Density-matrix bounds for PPO as the orbital space grows

The model geometry is linear, with these bond lengths in Å: P1–O 1.48; P1–P2 1.88. H(M) is the Coulomb Hamiltonian of 10 electrons in the 5 highest filled orbitals of restricted Hartree–Fock/cc-pVDZ and the first M − 5 of their MP2 natural virtual orbitals, with 14 inner orbitals (10 a₁, 2 b₁, 2 b₂) kept full. This finite model is defined by its integrals in double precision, and its lower bounds say nothing about the continuum.

Orbitals (C2v labels; main atomic weights; outer means beyond the valence shells):
1 (b₁), 2 (b₂): π(P1–O); O 2p 72%, P1 3p 25%
3 (a₁): nonbonding σ; P2 3p 36%, P2 3s 30%, O 2p 16%
4 (b₁), 5 (b₂): mixed π; P2 3p 60%, P1 3p 22%
6 (b₁), 7 (b₂): π*(P1–O, P1–P2); P1 3p 51%, P2 3p 37%
8 (a₁): σ*(P1–O, P1–P2); P2 3p 40%, P1 3s 33%, non-valence 10%
9 (b₁), 10 (b₂): outer π
11 (a₁): partly outer σ

E(M) is its lowest singlet eigenvalue, in millihartree (mEh) from the Hartree–Fock determinant Φ, at −756.2770 hartree. How tight are the lower bounds at M = 7, 8, 10 and 11, and does a bound for one space hold in the next?

Energy bounds are rounded outwards (lower ones down, upper ones up), and the tabulated MP2, CCSD and CCSD(T) energies towards E. The gaps and percentages that follow come from the printed numbers.

⟨H⟩ is linear in the one- and two-electron density matrices (the moments), so its minimum under conditions that every state obeys is a lower bound, here certified in interval arithmetic. The minimizing moments are called the optimum. With annihilators a, occupations n = a†a and their total N, ⟨B†B⟩ ≥ 0 for any linear combination B of monomials aa (D), a†a† (Q) or a†a (G). For aaa (T1) or a†aa (T2), the three-electron terms cancel in ⟨B†B + BB†⟩ ≥ 0. The moments are spin-invariant, and obey the sum rules ⟨X(N − 10)⟩ = ⟨XS_z⟩ = 0 for X = 1 or a†a.

The MP2 occupations of orbitals 6 to 11 are 0.067, 0.067, 0.030, 0.015, 0.015, 0.010. Full CI gives the trial states Ψ, which are numerically exact.
M | determinants | totally symmetric singlet functions | distinct moments | E ≤
7 | C(7,5)² = 441 | 69 | 239 | −58.568
8 | C(8,5)² = 3,136 | 326 | 337 | −82.794
10 | C(10,5)² = 63,504 | 5,068 | 806 | −131.092
11 | C(11,5)² = 213,444 | 15,512 | 1,081 | −142.520

Lower bounds, each with its gap over the correlation energy −E(M) and its seconds:
M | DQ | DQG | DQG+T1 | DQG+T1+T2
7 | −173.8 (197%, 0.03) | −60.91 (4.0%, 0.07) | −60.71 (3.7%, 0.1) | −58.792 (0.38%, 0.7)
8 | −472 (470%, 0.05) | −92.87 (12%, 0.1) | −88.73 (7.2%, 0.2) | −83.293 (0.60%, 1.4)
10 | −1495 (1040%, 0.3) | −149.97 (14%, 0.4) | −140.91 (7.5%, 1.1) | −132.017 (0.71%, 8.9)
11 | −2047 (1336%, 0.4) | −167.9 (18%, 0.7) | −157.13 (10%, 1.9) | −143.659 (0.80%, 20)

At M = 7 (moments are uncertified), the DQG optimum violates T2, for example on orbitals 1, 2 [π(P1–O)], 4, 5 [mixed π] and 6, 7 [π*(P1–O, P1–P2)]. Take B₁ = a†₅↓a₇↑a₄↑, B₂ = a†₂↓a₇↑a₁↑ and B₃ = a†₇↓a₇↑a₆↑ (braces are anticommutators).
rounded mean of | Ψ | DQG
{B₁†, B₁} = n₄↑(1−n₅↓)n₇↑ + (1−n₄↑)n₅↓(1−n₇↑) = n₅↓ − n₄↑n₅↓ + n₄↑n₇↑ − n₅↓n₇↑ | 0.0248 | 0.0293
{B₂†, B₂} = n₁↑(1−n₂↓)n₇↑ + (1−n₁↑)n₂↓(1−n₇↑) | 0.0078 | 0.0098
{B₃†, B₃} = n₆↑n₇↑(1−n₇↓) + (1−n₆↑)(1−n₇↑)n₇↓ | 0.0119 | 0.0084
{B₁†, B₂} = [n₇↑ + (1−n₇↑)]a†₂↓a†₄↑a₅↓a₁↑ = a†₂↓a†₄↑a₅↓a₁↑ | 0.0004 | −0.0006
{B₁†, B₃} = [n₇↑ + (1−n₇↑)]a†₄↑a†₇↓a₆↑a₅↓ = a†₄↑a†₇↓a₆↑a₅↓ | −0.0134 | −0.0141
{B₂†, B₃} = [n₇↑ + (1−n₇↑)]a†₁↑a†₇↓a₆↑a₂↓ = a†₁↑a†₇↓a₆↑a₂↓ | 0.0055 | 0.0058
For B = B₁ − B₂ + 2B₃, the last column gives ⟨B†B + BB†⟩ = 0.0293 + 0.0098 + 4×0.0084 + 2×0.0006 − 4×0.0141 − 4×0.0058 = −0.0057, against 0.0038 in Ψ. Alone, this 3×3 block gains next to nothing.

At M = 8, the DQG optimum violates T1, for example on orbitals 1 [π(P1–O)], 3 [nonbonding σ], 4 [mixed π] and 6 [π*(P1–O, P1–P2)]. Take B₁ = a₄↑a₁↓a₁↑, B₂ = a₄↑a₃↓a₃↑ and B₃ = a₆↓a₆↑a₄↑.
rounded mean of | Ψ | DQG
{B₁†, B₁} = n₁↑n₁↓n₄↑ + (1−n₁↑)(1−n₁↓)(1−n₄↑) = 1 − n₁↑ − n₁↓ − n₄↑ + n₁↑n₁↓ + n₁↑n₄↑ + n₁↓n₄↑ | 0.960 | 0.958
{B₂†, B₂} = n₃↑n₃↓n₄↑ + (1−n₃↑)(1−n₃↓)(1−n₄↑) | 0.954 | 0.952
{B₃†, B₃} = n₄↑n₆↑n₆↓ + (1−n₄↑)(1−n₆↑)(1−n₆↓) | 0.006 | 0.006
{B₁†, B₂} = [n₄↑ + (1−n₄↑)]a†₁↑a†₁↓a₃↓a₃↑ = a†₁↑a†₁↓a₃↓a₃↑ | 0.003 | 0.007
{B₁†, B₃} = [n₄↑ + (1−n₄↑)]a†₁↑a†₁↓a₆↓a₆↑ = a†₁↑a†₁↓a₆↓a₆↑ | −0.056 | −0.069
{B₂†, B₃} = [n₄↑ + (1−n₄↑)]a†₃↑a†₃↓a₆↓a₆↑ = a†₃↑a†₃↓a₆↓a₆↑ | −0.036 | −0.067
For B = B₁ + B₂ + 11B₃, the last column gives ⟨B†B + BB†⟩ = 0.958 + 0.952 + 121×0.006 + 2×0.007 − 22×0.069 − 22×0.067 = −0.342, against 0.622 in Ψ. Alone, this 3×3 block gives E ≥ −92.68, closing 1.9% of the gap.

At M = 8, the DQG optimum violates T2, for example on orbitals 3 [nonbonding σ], 4 [mixed π], 6 [π*(P1–O, P1–P2)] and 8 [σ*(P1–O, P1–P2)]. Take B₁ = a†₈↓a₆↓a₃↑ and B₂ = a†₃↓a₄↓a₃↑.
rounded mean of | Ψ | DQG
{B₁†, B₁} = n₃↑n₆↓(1−n₈↓) + (1−n₃↑)(1−n₆↓)n₈↓ = n₈↓ + n₃↑n₆↓ − n₃↑n₈↓ − n₆↓n₈↓ | 0.0312 | 0.0279
{B₂†, B₂} = n₃↑(1−n₃↓)n₄↓ + (1−n₃↑)n₃↓(1−n₄↓) | 0.0105 | 0.0056
{B₁†, B₂} = [n₃↑ + (1−n₃↑)]a†₃↓a†₆↓a₈↓a₄↓ = a†₃↓a†₆↓a₈↓a₄↓ | −0.0139 | −0.0152
In the last column the cross term's size exceeds the Cauchy–Schwarz limit √(0.0279×0.0056) = 0.0125. For B = B₁ + 2B₂, ⟨B†B + BB†⟩ = 0.0279 + 4×0.0056 − 4×0.0152 = −0.0105, against 0.0176 in Ψ. Alone, this 2×2 block gives E ≥ −92.74, closing 1.3% of the gap.

At M = 10, the DQG optimum violates T1, for example on orbitals 4 [mixed π], 6 [π*(P1–O, P1–P2)] and 9 [outer π]. For B = a₉↑a₆↑a₄↑, {B†, B} = n₄↑n₆↑n₉↑ + (1−n₄↑)(1−n₆↑)(1−n₉↑) = 1 − n₄↑ − n₆↑ − n₉↑ + n₄↑n₆↑ + n₄↑n₉↑ + n₆↑n₉↑ has the mean 0.0016 in Ψ, but −0.0020 in that optimum. Alone, this inequality gives E ≥ −149.93, closing 0.2% of the gap.

The best bounds enclose the fall in E at each step. The last two columns name the first trial state that lies below the smaller space's lower bound.
step | at least | at most | undercuts DQG | undercuts DQ
7 → 8 | −58.792 − (−82.794) = 24.002 | −58.568 − (−83.293) = 24.725 | M = 8 | none here
8 → 10 | −83.293 − (−131.092) = 47.799 | −82.794 − (−132.017) = 49.223 | M = 10 | none here
10 → 11 | −132.017 − (−142.520) = 10.503 | −131.092 − (−143.659) = 12.567 | none here | none here
So a bound does not carry over: the best one for M = 7, 8 or 10 is provably false in the next space.

Floating-point approximations, and the side of E(M) on which the bounds put them:
M | MP2 | CCSD | CCSD(T)
7 | −48.3 above | −54.5 above | −58.06 above
8 | −75.5 above | −77.5 above | −82.22 above
10 | −116.2 above | −126.7 above | −129.85 above
11 | −127.5 above | −137.3 above | −141.22 above
With all 31 virtual orbitals, MP2 gives −228.1.